Exactly solvable pieces for the SU(3) Heisenberg model on the pendant-spin pyrochlore lattice, J = (1, 1)

SU(3) spins, each with three colours, sit on the infinite pyrochlore lattice with one extra site hanging from every site. Its 3D cell has eight sites (A1 to A4, B1 to B4), and A2(0,−1,0) is A2 shifted by (0,−1,0) cells. Each cell's 16 bonds form two symmetry classes:
class 1, J₁ = 1: A1–A2, A1–A2(0,−1,0), A1–A3, A1–A3(−1,0,0), A1–A4, A1–A4(0,0,1), A2–A3, A2–A3(−1,1,0), A2–A4, A2–A4(0,1,1), A3–A4, A3–A4(1,0,1) (making a connected net)
class 2, J₂ = 1: A1–B3, A2–B2, A3–B4, A4–B1 (to the pendant sites, making dimers)
H = Σ J Pᵢⱼ counts each bond once, and Pᵢⱼ swaps two sites' colours. Bound the ground-state energy per site, e.

Decimal bounds are rounded outwards (lower ones down, upper ones up). Gaps and percentages come from the printed numbers.

Let pₖ be the mean of ⟨P⟩ over class k. The classes have 3/2 and 1/2 bonds per site, so e = (3/2)p₁ + (1/2)p₂. An operator inequality on a small piece, averaged over its symmetry copies, constrains p₁ and p₂ in any state. Minimizing e under such constraints gives a lower bound. A piece's sites are numbered as listed. The sum C of all swaps within a set equals Σ (column − row) over the boxes of its Young diagram, which has at most three rows, and subsets' diagrams combine by the Littlewood–Richardson rule. Diagrams are given by row lengths, in the order of the C terms.

Single bonds allow −1 ≤ p₁, p₂ ≤ 1, so e ≥ −2, with the optimum p = (−1, −1).

Stars.
(a) On the seven-arm star {A1, A2, A3, A4, B3, A2(0,−1,0), A3(−1,0,0), A4(0,0,1)}, P₁₂+P₁₃+P₁₄+P₁₅+P₁₆+P₁₇+P₁₈ = C(1…8) − C(2…8) has minimum −2, at [4,3,1] [4,3] (C = 4, 6), [5,2,1] [5,2] (C = 7, 9) and [6,1,1] [6,1] (C = 12, 14), and next −1. Its bonds 1–2, 1–3, 1–4, 1–6, 1–7, 1–8 (class 1) and 1–5 (class 2) give 6p₁ + p₂ ≥ −2, which the last optimum's −7 violates.
By p₂ ≥ −1 and (a), e = (1/4)p₂ + (1/4)(6p₁ + p₂) ≥ −1/4 − 1/2 = −3/4, now at p = (−1/6, −1).

Simplices.
(b) On the tetrahedron {A1, A2, A3, A4}, P₁₂+P₁₃+P₁₄+P₂₃+P₂₄+P₃₄ = C(1…4) has minimum −2, at [2,1,1], and next 0, at [2,2]. Its six bonds of class 1 give 6p₁ ≥ −2, which the last optimum's −1 satisfies.
They gain nothing, as p = (−1/6, −1) still satisfies the one inequality kept for these pieces.

Complete multipartite pieces.
(c) On the square {A1, A2, A3, A4} (opposite corners first), P₁₃+P₁₄+P₂₃+P₂₄ = C(1…4) − C(3,4) − C(1,2) has minimum −2, at [2,1,1] [2] [1,1] (C = −2, 1, −1) and [2,2] [2] [2] (C = 0, 1, 1), up to swapping like groups of sites, and next 0, for example at [2,1,1] [1,1] [1,1] (C = −2, −1, −1). Its four bonds of class 1 give 4p₁ ≥ −2, which the last optimum's −2/3 satisfies.
They gain nothing, as p = (−1/6, −1) still satisfies the one inequality kept for these pieces.

Pieces with weighted inner bonds.
(d) On the 8-site piece {A1, B3, A2, A3, A4, A2(0,−1,0), A3(−1,0,0), A4(0,0,1)}, 3(P₁₂+P₁₃+P₁₄+P₁₅+P₁₆+P₁₇+P₁₈) + P₃₄+P₃₅+P₄₅+P₆₇+P₆₈+P₇₈ = 3C(1…8) − 3C(2…8) + C(6…8) + C(3…5) has minimum −6, at [3,3,2] [3,3,1] [2,1] [1³] (C = 0, 1, 0, −3), [4,2,2] [4,2,1] [2,1] [1³] (C = 2, 3, 0, −3), [4,3,1] [4,3] [2,1] [2,1] (C = 4, 6, 0, 0) and others, and next −3. Its twelve class-1 and one class-2 bonds, counted with their weights, give 24p₁ + 3p₂ ≥ −6, which the last optimum's −7 violates.
By p₂ ≥ −1 and (d), e = (5/16)p₂ + (1/16)(24p₁ + 3p₂) ≥ −5/16 − 3/8 = −11/16, now at p = (−1/8, −1).

Trial states give upper bounds.
A group of n sites, antisymmetrized in n colours, has P = −1 inside. Between groups of n and m sites with s colours in common, ⟨P⟩ = s/(nm).
Colour {A1, B3} with 1,2, {A2, B2} with 1,3, {A3, A4, B1} with 1,2,3 and {B4} with 1, and repeat in every cell. Then p₁ = (−1 + 2 × 1/4 + 9 × 1/3)/12 = 5/24 and p₂ = (3 × (−1) + 1/3)/4 = −2/3, so e ≤ −1/48 < −0.0208.
Random colours have e = 2/3, and the trial state gains 11/16 on that.

Each row keeps the pieces above it, except in the last column. Gaps run from the exact fractions above to the −1/48 of the trial state, relative to that gain.
pieces added | inequalities kept for these pieces (the strongest for each left side) | e ≥ | gap | e ≥ from these and single bonds
single bonds | 4 | −2.0000 | 288% | −2.0000
stars | 5 | −0.7500 | 106% | −0.7500
simplices | 1 | −0.7500 | 106% | −1.0000
complete multipartite pieces | 1 | −0.7500 | 106% | −1.2500
pieces with weighted inner bonds | 10 | −0.6875 | 97% | −0.6875
The last column also rests on:
  for simplices, e = (1/2)p₂ + (1/4)(6p₁) ≥ −1/2 − 1/2 = −1
  for complete multipartite pieces, e = (1/2)p₂ + (3/8)(4p₁) ≥ −1/2 − 3/4 = −5/4
Of the inequalities kept in all rows together, 13 aren't printed above, as no bound in the table needs them.

So −0.6875 ≤ e ≤ −0.0208. The trial state leaves slack 1/3 in p₂ ≥ −1 and 9 in (d). Multiplied by 5/16 and 1/16, that is 16% and 84% of the gap of 2/3. With e ≤ −1/48, the inequalities above force −0.334 ≤ p₁ ≤ 0.320; p₂ ≤ 0.959.

With unweighted pieces alone, the bound depends on the number of colours as follows:
colours | inequalities that decide | e ≥
2 | 3p₁ + p₂ ≥ −1 (four-arm star) | −1/2
3 | p₂ ≥ −1 (bond); 6p₁ + p₂ ≥ −2 (seven-arm star) | −3/4
4 | p₂ ≥ −1 (bond); 6p₁ + p₂ ≥ −3 (seven-arm star) | −1
5 | p₂ ≥ −1 (bond); 6p₁ + p₂ ≥ −4 (seven-arm star) | −5/4
6 | p₂ ≥ −1 (bond); 6p₁ + p₂ ≥ −5 (seven-arm star) | −3/2
8 | p₁ ≥ −1 (bond); p₂ ≥ −1 (bond) | −2